Density-matrix bounds for PSe as its bond stretches, (7e, 6o)

The bond length is set to r = 1.7, 2.04, 2.4, 3, 3.5, 4.1 and 5.1 Å. At each point H is the Coulomb Hamiltonian of 7 electrons in the 6 natural orbitals of a ²B₁ CASSCF/cc-pVDZ solution, with 21 inner orbitals (12 a₁, 1 a₂, 4 b₁, 4 b₂) kept full. This finite model is defined by its integrals in double precision, and its lower bounds say nothing about the continuum.

Orbitals at 2.04 Å (C2v labels; main atomic weights):
1 (b₁): π; Se 4p 73%, P 3p 26%
2 (a₁): σ; Se 4p 56%, P 3p 41%
3 (b₂): π; Se 4p 63%, P 3p 36%
4 (b₁): π*; P 3p 72%, Se 4p 27%
5 (b₂): π*; P 3p 61%, Se 4p 37%
6 (a₁): σ*; P 3p 41%, Se 4p 37%

E(r) is H's lowest doublet eigenvalue, in millihartree (mEh) from −2740.533 hartree. The correlation energy will mean its depth below Φ, the high-spin determinant of these orbitals with most weight in that state. How do the lower bounds hold up along this path, and what do they prove about its shape?

Energy bounds are rounded outwards (lower ones down, upper ones up). The gaps and percentages that follow come from the printed numbers, and are rounded up where marked ≤.

⟨H⟩ is linear in the one- and two-electron density matrices (the moments), so its minimum under conditions that every state obeys is a lower bound, here certified in interval arithmetic. The minimizing moments are called the optimum. With annihilators a, occupations n = a†a and their total N, ⟨B†B⟩ ≥ 0 for any linear combination B of monomials aa (D), a†a† (Q) or a†a (G). For aaa (T1) or a†aa (T2), the three-electron terms cancel in ⟨B†B + BB†⟩ ≥ 0. With S_z = S = 1/2, the sum rules are ⟨X(N↑ − 4)⟩ = ⟨X(N↓ − 3)⟩ = ⟨XS₊⟩ = 0 for X = 1 or a†a.

Full CI gives the trial state Ψ (²B₁), which is numerically exact, so the gaps below are the lower bounds' own slack.
r | natural occupations | weight of Φ | correlation energy | E ≤
1.7 Å | 1.99 1.98 1.96 1.01 0.04 0.02 | 0.96 | 39.1 | 63.300
2.04 Å | 1.97 1.97 1.90 1.02 0.10 0.03 | 0.92 | 60.9 | −60.753
2.4 Å | 1.96 1.93 1.75 1.03 0.25 0.07 | 0.81 | 92.4 | −39.099
3 Å | 1.99 1.69 1.27 1.01 0.73 0.31 | 0.43 | 166 | 12.521
3.5 Å | 2.00 1.38 1.09 1.00 0.91 0.62 | 0.25 | 237 | 25.824
4.1 Å | 2.00 1.17 1.03 1.00 0.97 0.83 | 0.17 | 300 | 29.482
5.1 Å | 2.00 1.04 1.00 1.00 1.00 0.96 | 0.13 | 359 | 30.383
At 3 Å, 3.5 Å, 4.1 Å and 5.1 Å, Φ is a poor reference. It may lie well above the Hartree–Fock determinant, which would make the relative gaps there look smaller.

Lower bounds, with each gap as a share of the correlation energy:
r | DQ | DQG | DQG+T1 | DQG+T1+T2
1.7 Å | −66.5 (332%) | 61.674 (4.2%) | 62.509 (2.0%) | 63.246 (0.14%)
2.04 Å | −290 (376%) | −63.65 (4.8%) | −62.577 (3.0%) | −60.994 (0.40%)
2.4 Å | −410 (401%) | −45.88 (7.3%) | −43.04 (4.3%) | −39.956 (0.93%)
3 Å | −569 (350%) | 5.16 (4.4%) | 8.82 (2.2%) | 11.530 (0.60%)
3.5 Å | −663 (291%) | 22.87 (1.2%) | 25.142 (0.29%) | 25.658 (0.070%)
4.1 Å | −736 (255%) | 28.858 (0.21%) | 29.434 (0.016%) | 29.466 (0.0053%)
5.1 Å | −820 (237%) | 30.348 (0.0097%) | 30.381 (≤ 0.00056%) | 30.382 (≤ 0.00028%)
mean seconds | 0.1 | 0.2 | 0.4 | 1.7

Next is the DQG optimum, uncertified. An eigenvalue is the least value of a condition's mean square over B with coefficients of norm 1 (– if above −10⁻⁵). At 2.4 Å, 3 Å and 3.5 Å another doublet is so close that the optimum may resemble a mixture of states.
r | DQG gap | largest difference from Ψ's occupations | T1 eigenvalue | T2 eigenvalue | gap closed by T1
1.7 Å | 1.626 | 0.0044 | −0.0023 | −0.0034 | 51%
2.04 Å | 2.897 | 0.018 | −0.0049 | −0.0068 | 37%
2.4 Å | 6.781 | 0.12 | −0.018 | −0.022 | 42%
3 Å | 7.361 | 0.34 | −0.028 | −0.045 | 50%
3.5 Å | 2.954 | 0.081 | −0.045 | −0.069 | 77%
4.1 Å | 0.624 | 0.037 | −0.048 | −0.091 | 92%
5.1 Å | 0.035 | 0.0083 | −0.13 | −0.20 | 94%

At 2.04 Å, Ψ has the leading weights |222100⟩ 0.922, |220120⟩ 0.031, |121210⟩ 0.016 (digits are occupations of that point's natural orbitals, in order). The DQG optimum violates T2, for example on orbitals 2 [σ], 4 [π*] and 6 [σ*]. For B = a†₄↓a₆↑a₂↑ (braces are anticommutators), {B†, B} = n₂↑(1−n₄↓)n₆↑ + (1−n₂↑)n₄↓(1−n₆↑) = n₄↓ − n₂↑n₄↓ + n₂↑n₆↑ − n₄↓n₆↑ has the mean 0.001 in Ψ, but −0.002 in that optimum. Alone, this inequality gives E ≥ −63.62, closing 1.0% of the gap.

That optimum also violates T1, for example on orbitals 3 [π] and 5 [π*]. For B = a₅↓a₅↑a₃↓, {B†, B} = n₃↓n₅↑n₅↓ + (1−n₃↓)(1−n₅↑)(1−n₅↓) = 1 − n₃↓ − n₅↑ − n₅↓ + n₃↓n₅↑ + n₃↓n₅↓ + n₅↑n₅↓ has the mean 0.001 in Ψ, but −0.003 in that optimum. Alone, this inequality gives E ≥ −63.63, closing 0.7% of the gap.

At 3 Å, where the DQG gap is largest in mEh, Ψ has the leading weights |222100⟩ 0.434, |220120⟩ 0.194, |221110⟩ 0.156. The DQG optimum violates T1, for example on orbitals 1 [Se 4pπ] and 4 [P 3pπ]. For B = a₄↓a₄↑a₁↓, {B†, B} = n₁↓n₄↑n₄↓ + (1−n₁↓)(1−n₄↑)(1−n₄↓) = 1 − n₁↓ − n₄↑ − n₄↓ + n₁↓n₄↑ + n₁↓n₄↓ + n₄↑n₄↓ has the mean 0.001 in Ψ, but −0.019 in that optimum. Alone, this inequality gives E ≥ 5.28, closing 1.6% of the gap.

That optimum also violates T2, for example on orbitals 3 [π], 4 [P 3pπ] and 5 [π*]. For B = a†₄↑a₅↓a₃↓, {B†, B} = n₃↓(1−n₄↑)n₅↓ + (1−n₃↓)n₄↑(1−n₅↓) = n₄↑ − n₃↓n₄↑ + n₃↓n₅↓ − n₄↑n₅↓ has the mean 0.022 in Ψ, but −0.010 in that optimum. Alone, this inequality gains next to nothing.

At 5.1 Å, Ψ has the leading weights |211111⟩ 0.166, |222100⟩ 0.134, |220120⟩ 0.132. The DQG optimum violates T1, for example on orbitals 2 [σ], 3 [π], 5 [π*] and 6 [σ*]. Take B₁ = a₅↑a₂↓a₂↑ and B₂ = a₆↓a₃↑a₂↑.
rounded mean of | Ψ | DQG
{B₁†, B₁} = n₂↑n₂↓n₅↑ + (1−n₂↑)(1−n₂↓)(1−n₅↑) = 1 − n₂↑ − n₂↓ − n₅↑ + n₂↑n₂↓ + n₂↑n₅↑ + n₂↓n₅↑ | 0.337 | 0.441
{B₂†, B₂} = n₂↑n₃↑n₆↓ + (1−n₂↑)(1−n₃↑)(1−n₆↓) | 0.055 | 0.015
{B₁†, B₂} = [n₂↑ + (1−n₂↑)]a†₂↓a†₅↑a₆↓a₃↑ = a†₂↓a†₅↑a₆↓a₃↑ | 0.111 | 0.195
In the last column the cross term's size exceeds the Cauchy–Schwarz limit √(0.441×0.015) = 0.081. For B = B₁ − 2B₂, ⟨B†B + BB†⟩ = 0.441 + 4×0.015 − 4×0.195 = −0.279, against 0.113 in Ψ. Alone, this 2×2 block gains next to nothing.

One point's lower bound and another's upper bound enclose E(5.1 Å) − E(2.04 Å), which the trial energies put at 91.136.
conditions | at least | at most | width over that
DQG | 30.348 − (−60.753) = 91.101 | 30.383 − (−63.65) = 94.033 | 3.2%
DQG+T1 | 30.381 − (−60.753) = 91.134 | 30.383 − (−62.577) = 92.96 | 2.0%
DQG+T1+T2 | 30.382 − (−60.753) = 91.135 | 30.383 − (−60.994) = 91.377 | 0.27%
DQG proves that 2.04 Å is the lowest of these points in this orbital space, whereas DQ cannot rule out 1.7 Å, 2.4 Å, 3 Å, 3.5 Å, 4.1 Å or 5.1 Å.